Gap between bands 1 and 2 in the continuum model of graphene twisted by 2°, with a 100 meV bias

Write wave vectors in the basis of two unit moiré reciprocal vectors, the second 60° anticlockwise of the first, so that G has integer entries and K = (1/3, 1/3). In one valley and in meV, layer 1 has 600 σ·p + 50 with p = k + G + K, and layer 2 has 600 σ·p − 50 with p = k + G − K. Tunnelling from 2 to 1 is T = Σ (80 + 120 σ·n) exp(iq·r), over q = (−1/3, −1/3), (2/3, −1/3), (−1/3, 2/3), where n is q's direction turned anticlockwise by 90°. Number the bands in order as …, −1, 1, …, continuing from the bare cones. Bound Δ = min E₂(k) − max E₁(k).

Bounds, including those on ‖W‖ and |k| below, are rounded outwards (lower ones down, upper ones up). Percentages and bounds on Δ come from the printed numbers.

T is 80 times one sum of three phases on its diagonal, and 120 times two others off it, and the three sums' squared sizes add up to 9. So W, which is all of H but the kinetic term, has ‖W‖ ≤ 3√(80² + 120²) + 50 ≤ 483.

H has no lowest level, so a truncated matrix A gives no bound by itself. In the window |E| < 350, and for |k| ≤ 0.578, an omitted wave keeps a margin d = 600(|G ± K| − 0.578) − 483 − 350. If every d is positive, the omitted block of H − E has an inverse between ±1/d, even while W is being switched on. So by the Schur complement, with N states kept, bands 1 and 2 lie between levels N/2 + 1 and N/2 + 2 of A − R and the same levels of A + R, where R = Σ W|p⟩⟨p|W/d over the omitted states. A bound counts only if it falls inside the window. Where a coarse search puts the edges:

states | least d | E₁ at Γ, in A | certified | E₂ at (1/6, −1/6), in A | certified
24 | 600(√(7/3) − 0.578) − 833 ≈ −263 | 116.64 | no bound | 160.53 | no bound
48 | 600(√(13/3) − 0.578) − 833 ≈ 69 | 115.98 | [112.9, 117.9] | 159.80 | [156.6, 161.5]
108 | 600(√(25/3) − 0.578) − 833 ≈ 552 | 115.973 | [115.972, 115.974] | 159.781 | [159.780, 159.782]

In A, E₁ is too high with 24 or 48 states, and E₂ is too high with 24 or 48 states. Threefold rotations leave 1/3 of the zone, a polygon with corners Γ = (0, 0), M′ = (1/2, −1/2), M = (0, 1/2), K′ = (2/3, −1/3) and K = (1/3, 1/3).

k | bare cones | E₁ | E₂
Γ | 346, 346 | [115.9, 116.0] | [175.2, 175.3]
M′ | 173, 173 | [45.8, 45.9] | [233.7, 233.8]
K | 0, 346 | [−14.5, −14.4] | [299.9, 300.0]
K′ | 0, 346 | [14.4, 14.5] | [246.3, 246.4]

A is affine in k. On a triangle, the top Ritz value of A + R in the centre's states up to band 1 is convex, and so greatest at a corner. Six triangles give E₁ ≤ 149.1:

corners | top Ritz value there
Γ, M, (1/6, 1/6) | 147.7, 77.0, 55.9
Γ, (1/3, −1/6), K | 149.1, 85.3, 47.6
Γ, M′, (1/3, −1/6) | 144.3, 75.2, 79.8
(1/6, 1/6), M, K | 58.5, 66.7, −4.1
(1/3, −1/6), M′, K′ | 78.0, 75.8, 28.9
(1/3, −1/6), K′, K | 74.5, 67.5, 70.0

For E₂, add to A − R a large multiple of the projector on the centre's states up to band 1. By its rank, the least eigenvalue is still at most the level that bounds E₂. That is concave, and so least at a corner. Six triangles give E₂ ≥ 121.2:

corners | least eigenvalue there
Γ, M, (1/6, 1/6) | 121.2, 180.8, 205.9
Γ, (1/3, −1/6), K | 125.5, 170.0, 242.7
Γ, M′, (1/3, −1/6) | 123.1, 176.8, 172.7
(1/6, 1/6), M, K | 197.6, 209.3, 293.5
(1/3, −1/6), M′, K′ | 169.2, 199.1, 238.1
(1/3, −1/6), K′, K | 180.7, 203.2, 221.9

Conversely, E₁ ≥ 115.97296 at Γ and E₂ ≤ 158.43522 at about (0.176, −0.152), found by the bisection below, so Δ ≤ 42.46226. The slack is the distance to that, as a share of its size. Now bisect the worst cell repeatedly, each half keeping its parent's bound if that is better.

triangles | max E₁ ≤ | min E₂ ≥ | Δ ≥ | slack | time
6 + 6 | 149.1 | 121.2 | −27.9 | 166% | 0.2 s
24 + 24 | 118.7 | 156.1 | 37.4 | 12% | 0.96 s
100 + 100 | 115.98 | 158.32 | 42.34 | 0.29% | 4.4 s
100 + 400 | 115.97337 | 158.43475 | 42.46138 | 0.0021% | 12 s

So 42.46138 ≤ Δ ≤ 42.46226 meV. Discarding the cells whose bounds rule them out puts the maximum within 0.0046 of Γ and the minimum within 0.004 of (0.176, −0.152), up to symmetry, so the gap is indirect.